A particle in a polyiamond of 17 triangles

▲A ▼B ▲C ▼D ▲E ▼F ··
▼G ▲H ▼I ▲J ▼K ▲L ▼M
▲N ▼O ▲P ▼Q ·· ·· ··

These equilateral triangles of side 1 are joined along their common edges. Bound the lowest eigenvalue λ₁ of the continuum −∇² with hard walls. How fast do the bounds converge?

Bounds are rounded outwards (lower ones down, upper ones up), and the tabulated levels μ are rounded down. Gaps and errors come from the printed numbers.

The area is 17√3/4, so Faber–Krahn gives λ₁ ≥ 2.468. Along the three lattice directions, chord lengths ℓ are at most (4, 3, 3) in H, I and J; (3, 3, 3) in C; (4, 3, 2) in G and K. Each chord costs at least π²/ℓ², |∇ψ|² is 2/3 of the three squared derivatives' sum, and no triangle, listed or not, has a smaller Σ1/ℓ² than the first, so λ₁ ≥ (2π²/3)(1/16 + 1/9 + 1/9) ≥ 1.873.

Crouzeix–Raviart functions are linear on each triangle and match only at edge midpoints. Their lowest level μ obeys μu = 16u − 4s, where s sums u over the other edges of an edge's two triangles. By Collatz–Wielandt, the largest s/u for any positive u on the 19 inner edges bounds μ from below:

edge | u | s | s/u ≤
AB | 18 | 19 + 39 = 58 | 3.223
AG | 19 | 18 + 43 = 61 | 3.211
BC | 39 | 18 + 43 + 69 = 130 | 3.334
CD | 43 | 39 + 69 + 35 = 143 | 3.326
CI | 69 | 39 + 43 + 72 + 76 = 230 | 3.334
DE | 35 | 43 + 25 + 48 = 116 | 3.315
EF | 25 | 35 + 48 = 83 | 3.320
EK | 48 | 35 + 25 + 63 + 37 = 160 | 3.334
GH | 43 | 19 + 72 + 51 = 142 | 3.303
HI | 72 | 69 + 43 + 51 + 76 = 239 | 3.320
HO | 51 | 43 + 72 + 25 + 30 = 170 | 3.334
IJ | 76 | 69 + 72 + 63 + 49 = 253 | 3.329
JK | 63 | 48 + 76 + 49 + 37 = 210 | 3.334
JQ | 49 | 76 + 63 + 24 = 163 | 3.327
KL | 37 | 48 + 63 + 12 = 123 | 3.325
LM | 12 | 37 | 3.084
NO | 25 | 51 + 30 = 81 | 3.240
OP | 30 | 51 + 25 + 24 = 100 | 3.334
PQ | 24 | 49 + 30 = 79 | 3.292

So μ ≥ 16 − 4×10/3 = 8/3, from BC, CI, EK, HO, JK and OP. Liu's bound 1/λ₁ ≤ 1/μ + (0.1893h)² allows for what such functions miss on triangles of side h. With h = 1 it gives λ₁ ≥ 2.434. From above, take a continuous piecewise linear ψ with these values on the lattice with h = 1/2, where dots lie on the wall:

     ·   ·   ·   ·   ·   ·   ·
   ·   7  11  12   9   4   ·
 ·   7  15  19  17  10   ·   ·   ·
   ·  11  19  20  13   5   1   ·
     ·  12  16  12   ·   ·   ·
   ·   4   8   7   ·
 ·   ·   ·   ·   ·

With Σψ² = 3185 and Σψψ′ = 7727 over neighbouring pairs, λ₁ ≤ 32(9555 − 7727)/(9555 + 7727) ≤ 3.385. On finer meshes, the same two methods give:

h | edges | μ | lower | upper | gap/upper | time
1/2 | 89 | 2.9836 | 2.9059 | 3.3795 | 14% | 7 ms
1/4 | 382 | 3.0774 | 3.0563 | 3.2022 | 4.6% | 10 ms
1/8 | 1580 | 3.10943 | 3.10402 | 3.15062 | 1.5% | 30 ms
1/16 | 6424 | 3.12053 | 3.11916 | 3.13475 | 0.50% | 0.3 s (also bounding λ₂ to λ₅)

Given λ₂ ≥ 6.86 from the last mesh, Lehmann–Goerisch with 1501 quartic functions narrows this to 3.126826 ≤ λ₁ ≤ 3.126874.

Against λ₁ ≈ 3.12685, halving h divides the lower bound's error by 3.13, 3.09 and 2.97 in turn, and the upper bound's by 3.35, 3.17 and 3.01. The widest corner is 300°, where ψ grows as r^(3/5), so the factor should tend to 2^(6/5) = 2.30 rather than 4.